The lowest ¹S level of O⁶⁺, with all forces screened at κ = 6

Two electrons move in continuous space around a fixed nucleus of charge 8. In atomic units,
H = p₁²/2 + p₂²/2 − 8exp(−6r₁)/r₁ − 8exp(−6r₂)/r₂ + exp(−6r₁₂)/r₁₂.
The ¹S sector has L = 0, even parity and symmetry in the positions of 1 and 2. Its continuum starts at E∞, the screened 1s energy of O⁷⁺. Enclose its lowest level E₁, relative to the binding energy B₁ = E∞ − E₁, taking the bound on E₂ from a homotopy.

Bounds and the final range are rounded outwards (lower ends down, upper ends up). Gaps and shortfalls come from the printed numbers, unless stated otherwise.

The start. Dropping exp(−6r₁₂)/r₁₂ leaves H(0), two electrons in −8exp(−6r)/r. Counting nodes in interval arithmetic gives −3.6736572 ≤ E∞ ≤ −3.6736571. Every other orbital lies above −0.10, and twice that exceeds E∞, so below E∞ one electron stays in 1s. Screening raises a level by between 0 and 48:
orbital | Coulomb | screened ≥ | Coulomb + 48
1s | −32.000 | −3.674 | 16.000
There is no 2s level below −0.1.
Adding E∞, the lowest ¹S levels of H(0) are at least −7.348 (1s²) and −3.774 (all the rest).

The homotopy. H(t) = H(0) + t exp(−6r₁₂)/r₁₂ increases with t, so E₂ ≥ −3.774, which is H(0)'s bound, holds at t = 1 too, with no intermediate step.

Temple and Lehmann. Take the bound on E₂ as ρ = −3.774. No level lies between E₁ and ρ, so (H − E₁)(H + 3.774) ≥ 0. Any ψ with ⟨H⟩ < −3.774 and variance σ² then gives E₁ ≥ ⟨H⟩ − σ²/(−3.774 − ⟨H⟩). Temple's bound uses the lowest Rayleigh–Ritz function, and Lehmann's the function that maximizes the right-hand side, among
ψ = P(Ω) exp(−8r₁ − 4.4r₂) + P(Ω − 2) exp(−18r₁ − 18r₂) + (1 ↔ 2),
where each P(n) is any polynomial of degree n in r₁, r₂, r₁₂ (absent for n < 0). The table gives the Ritz upper bound, that function's variance, the two lower bounds, and the gap from Lehmann to Ritz.
Ω | terms | Ritz | σ² | Temple | Lehmann | gap/B₁ | seconds
0 | 1 | −5.86 | 56.3 | −33 | −33 | 9.5 | 0.01
1 | 4 | −6.09 | 77.5 | −40 | −26 | 7.0 | 0.02
2 | 11 | −6.50 | 3.47 | −7.8 | −6.81 | 0.11 | 0.03
3 | 23 | −6.52 | 1.814 | −7.19 | −6.65 | 0.045 | 0.06
4 | 42 | −6.5319 | 0.208 | −6.608 | −6.543 | 0.0039 | 0.1
5 | 69 | −6.5326 | 0.0468 | −6.550 | −6.5348 | 7.7e-4 | 0.6
6 | 106 | −6.53280 | 0.00612 | −6.5351 | −6.53304 | 8.4e-5 | 1
7 | 154 | −6.532819 | 9.55e-4 | −6.53317 | −6.532856 | 1.3e-5 | 2
At Ω = 2, by the unrounded values, Lehmann gives up about 0.028 in ⟨H⟩ to cut σ² from 3.47 to 0.882. Interval arithmetic certifies −6.532856 ≤ E₁ ≤ −6.532819, and the upper bound gives the scale B₁ ≈ 2.859.

A certificate of 8 terms:
ψ = (1 − 3.5r₂ + 0.21r₁₂ + 4.4r₂² − 1.2r₁r₂ + 14r₁² − 33r₁²r₂ + 37r₁²r₂²) exp(−8r₁ − 4.4r₂) + (1 ↔ 2)
has ⟨H⟩ ≈ −6.416 and σ² ≈ 2.18. Subtracting 2.18/2.642 gives E₁ ≥ −7.25, which is 0.25 B₁ short of the upper bound. Refitting without each term in turn, with unrounded coefficients, multiplies the shortfall by 57, 7.9, 2.1, 13, 2.2, 4.1, 3.3, 5.1.

Where the slack in E₁ is. By quadrature, each range of the larger distance holds these shares of the Ritz function's probability and variance:
max(r₁, r₂) | probability at Ω = 6 | σ² at Ω = 2 | σ² at Ω = 6
below 0.06 | 0.1% | 21.9% | 18.1%
0.06 to 0.2 | 12.0% | 32.7% | 35.5%
0.2 to 0.5 | 56.6% | 16.4% | 22.4%
0.5 to 1 | 28.2% | 20.5% | 15.5%
above 1 | 3.1% | 8.5% | 8.5%

What follows. One unit of energy is about 27.211 eV, and the approximate values come from the lower ends. The last 2 columns show how far each lower bound falls short of the best upper one, divided by that level's scale.
k | Bₖ | ≈ Bₖ in eV | H(0) | Lehmann
1 | 2.859161 to 2.859199 | 77.8 | 0.29 | 1.3e-5
Any second ¹S level is bound by at most 0.11.